A moment hierarchy for spins 1 on a ring of 7 linked triangles

All 21 sites have spin s = 1. H = Σ J Sᵢ·Sⱼ over 28 bonds:
J = 1 on the path 1–2–…–21, 1–3, 1–21, 4–6, 7–9, 10–12, 13–15, 16–18, 19–21
It has 1.0×10¹⁰ states and 14 site symmetries. Enclose its ground-state energy E₀.

Bounds are rounded outwards (lower ones down, upper ones up). Gaps and percentages come from the printed bounds.

Luttinger–Tisza. As a matrix, J + diag(μ) ⪰ 0 for μ = 2 on {1,3,4,6,7,9,10,12,13,15,16,18,19,21} and 1 on {2,5,8,11,14,17,20}. Then H + ½Σ μSᵢ² is a sum of squares, and E₀ ≥ −½Σ μ s(s+1) = −½(14×2×2 + 7×1×2) ≥ −35.000. With s² instead, unentangled states have ⟨H⟩ ≥ −17.500.

Or split H into solvable pieces and their symmetry images, and add up the minima. S(A) sums the spins on the sites A:
  0.5 S(1,2,3)² ≥ 0 [7 images]
  S₁·S₂₁ ≥ −1×(1 + 1) = −2; likewise S₃·S₄, S₆·S₇, S₉·S₁₀, S₁₂·S₁₃, S₁₅·S₁₆ and S₁₈·S₁₉
Subtract the squares' s(s+1) terms, 10.5×2 = 21. So E₀ ≥ −7×2 − 21 = −35.

Singlets on 1–21, 3–4, 5–6, 7–8, 9–10, 11–12, 13–14, 15–16, 17–18, 19–20 give E₀ ≤ −10×2 = −20.

Matrix-product states of spin 0 keeping 10, 30, 100 and 300 multiplets (11 s) certify E₀ ≤ −26.121, −26.165, −26.167 and −26.167. From below, minimize ⟨H⟩ over moments that obey ⟨O†O⟩ ≥ 0 for O in a growing span of operators, and two commutator conditions that any ground state meets. Quadratics are Sᵢ·Sⱼ, Sᵢ×Sⱼ and the symmetric traceless tensors SᵢᵃSⱼᵇ (also with i = j). Gaps are relative to the best trial energy, −26.167:
  the identity and the 21 spins, which is Luttinger–Tisza with the best μ (20 moments, <0.1 s): E₀ ≥ −35.000, gap 34%
  + quadratics on the 28 bonds (171 moments, 0.1 s): E₀ ≥ −27.473, gap 5.0%
  + quadratics on 56 pairs within distance 2 (419 moments, 0.4 s): E₀ ≥ −27.147, gap 3.7%
  + quadratics on all 210 pairs (1680 moments, 10 s): E₀ ≥ −26.961, gap 3.0%
  + ⟨[H, Sᵢ·Sⱼ×Sₖ]⟩ = 0 (1680 moments, 9 s): E₀ ≥ −26.928, gap 2.9%
  + ⟨[O†, [H, O]]⟩ ≥ 0 (1680 moments, 26 s): E₀ ≥ −26.785, gap 2.4%
  + Sᵢ(Sⱼ·Sₖ) and Sᵢ·Sⱼ×Sₖ on connected sites (2698 moments, 32 s): E₀ ≥ −26.356, gap 0.72%
So −1.2551 ≤ E₀/21 ≤ −1.2460. Entanglement gains at least −17.5 + 26.167 = 8.667, and the enclosure's width, 0.189, is 2.2% of that.

The quadratics gain 8.039 in reaching −26.961. That bound falls to −27.223 (3% of the gain lost) without Sᵢ·Sⱼ, falls to −30.805 (48% of the gain lost) without Sᵢ×Sⱼ and falls to −27.037 (under 1% of the gain lost) without the tensors.

Uncertified mean ⟨Sᵢ·Sⱼ⟩ in the last relaxation (trial state in brackets), for 119 of the 210 pairs:
  distance 1: −1.085 (−1.113) on 14 pairs like 1–2, −0.195 (−0.074) on 7 pairs like 1–3, −1.400 (−1.438) on 7 pairs like 1–21
  distance 2: 0.224 (0.171) on 14 pairs like 1–4, 0.493 (0.498) on 14 pairs like 1–20
  distance 3: −0.046 (0.076) on 14 pairs like 1–5, −0.117 (−0.151) on 7 pairs like 1–6
  distance 4: 0.125 (0.141) on 14 pairs like 1–7
  distance 5: 0.002 (−0.032) on 14 pairs like 1–8
  distance 6: 0.100 (0.080) on 14 pairs like 1–10
The pieces' gap of 34% arises as the trial state's unrounded correlations give 0.5 S(1,2,3)² ≈ 0.70 against 0 and S₁·S₂₁ ≈ −1.44 against −2.

With ⟨H⟩ at most the trial energy, quadratics and commutators certify that in any ground state ⟨Sᵢ·Sⱼ⟩, averaged over the 7 pairs like 1–3, is in [−0.928, 0.258], which leaves its sign open. Likewise S(S+1) ≤ 9, so the total spin is at most 2.